Consistent marginals for the pair of XX chains with Ising rungs

Each cell n ∈ ℤ has two spins ½, with Pauli matrices (Xₙ, Yₙ, Zₙ) and (X′ₙ, Y′ₙ, Z′ₙ), and

H = Σₙ [XₙXₙ₊₁ + YₙYₙ₊₁ + X′ₙX′ₙ₊₁ + Y′ₙY′ₙ₊₁ + 0.75 ZₙZ′ₙ].

Bound the ground-state energy per cell, e, by requiring a cluster's density matrix to look translation invariant.

Gaps and percentages come from the printed, rounded numbers, unless stated otherwise.

On the consecutive sites 1, 1′, 2, 2′, 3, 3′, 4 (written 1…4), sharing each term equally among its copies gives

K = (1/3) (X₁X₂ + X₂X₃ + X₃X₄ + Y₁Y₂ + Y₂Y₃ + Y₃Y₄) + (1/2) (X′₁X′₂ + X′₂X′₃ + Y′₁Y′₂ + Y′₂Y′₃) + (1/4) (Z₁Z′₁ + Z₂Z′₂ + Z₃Z′₃),

whose translates add up to H. The sectors of K begin at −2.98745 for even parity of the number of steps down from all spins up and −2.98745 for odd. So e ≥ −2.9875 (bounds are verified and rounded outwards). Averaged over translations, the true state has the same reduced density matrix (marginal) on sites 1…3 and on 2…4, and minimizing ⟨K⟩ under that condition raises the bound to −2.9033. To see what matters, each row below requires one more operator to have the same mean on all its copies in the cluster. Each was picked for its gain and simplicity, from up to 13 tried at that step.

operator | copies' means in the previous optimal density matrix | e ≥ | part of the full gain so far | lost if only this row is dropped (from unrounded values)
ZₙZₙ₊₁ | −0.80, −0.23, −0.80 | −2.9191 | 81% | 88%
ZₙZ′ₙ | −0.35, −0.17, −0.20 | −2.9054 | 98% | 18%
ZₙZ′ₙ₊₁ | 0.115, 0.171 | −2.9036 | 99.6% | 2%

The multipliers of these conditions add terms that cancel between translates. Rounded, they give the certificate

K′ = 0.3 X₁X₂ + 0.4 X₂X₃ + 0.3 X₃X₄ + 0.3 Y₁Y₂ + 0.4 Y₂Y₃ + 0.3 Y₃Y₄ + 0.5 X′₁X′₂ + 0.5 X′₂X′₃ + 0.5 Y′₁Y′₂ + 0.5 Y′₂Y′₃ + 0.1 Z₁Z′₁ + 0.35 Z₂Z′₂ + 0.3 Z₃Z′₃ − 0.1 Z₁Z₂ + 0.2 Z₂Z₃ − 0.1 Z₃Z₄ − 0.1 Z₁Z′₂ + 0.1 Z₂Z′₃.

The sectors of K′ begin at −2.90775 for even parity and −2.90775 for odd. So e ≥ −2.9078. The last row's −2.9036 uses the multipliers before rounding, and the full −2.9033 uses all the conditions, in separate certificates.

Matrix-product states of bond dimension χ give e ≤ −2.314 (χ = 2), −2.571 (χ = 4), −2.605 (χ = 8), −2.618 (χ = 16) and −2.622 (χ = 32). The best product state found has −2.000, so the correlation energy is about 0.622. The table's three lower bounds impose no condition, equal means for the terms of H, and equal marginals. The gap from the third to −2.622 is given relative to the correlation energy.

best cluster tried of each length | states | no condition | terms of H | marginals | gap | time
1…2′ | 16 | −4.070 | −4.070 | −4.070 | 233% | 0.02 s
1…3 | 32 | −3.483 | −3.481 | −3.467 | 136% | 0.03 s
1′…4 | 64 | −2.912 | −2.912 | −2.907 | 46% | 0.04 s
1…4 | 128 | −2.9875 | −2.9052 | −2.9033 | 45% | 0.1 s
1…4′ | 256 | −3.069 | −2.9033 | −2.9033 | 45% | 0.9 s

Hence −2.9033 ≤ e ≤ −2.622. The lower bound comes from the marginals on sites 1…4, by a separate certificate that is not printed. On sites 1…4′, operators outside H add nothing to the digits of −2.9033.

uncertified mean | optimum on 7 spins | on 8 | trial state
XₙXₙ₊₁ | −0.688 | −0.688 | −0.629
YₙYₙ₊₁ | −0.688 | −0.688 | −0.603
X′ₙX′ₙ₊₁ | −0.688 | −0.688 | −0.629
Y′ₙY′ₙ₊₁ | −0.688 | −0.688 | −0.603
ZₙZ′ₙ | −0.200 | −0.200 | −0.213
ZₙZₙ₊₁ | −0.513 | −0.513 | −0.423
ZₙZ′ₙ₊₁ | 0.133 | 0.133 | 0.118

The optimum has entropy 1.00 bits on sites 1…4 but 2.20 on 1…3, a drop that no translation-invariant state can have. On 1…4′ the drop is 2.0 bits.

With coefficient g on O = ZₙZ′ₙ, equal marginals within sites 1…4 and freshly optimized trial states with χ ≤ 16 give:

g | e ≥ | e ≤ | product state | gap | ⟨O⟩ at the optimum | in the trial state
0.375 | −2.848 | −2.560 | −2.000 | 51% | −0.100 | −0.102
0.75 | −2.9033 | −2.618 | −2.000 | 46% | −0.200 | −0.210
1.125 | −2.998 | −2.720 | −2.000 | 39% | −0.301 | −0.341
1.5 | −3.129 | −2.874 | −2.000 | 29% | −0.400 | −0.470
2.25 | −3.498 | −3.301 | −2.250 | 19% | −0.577 | −0.654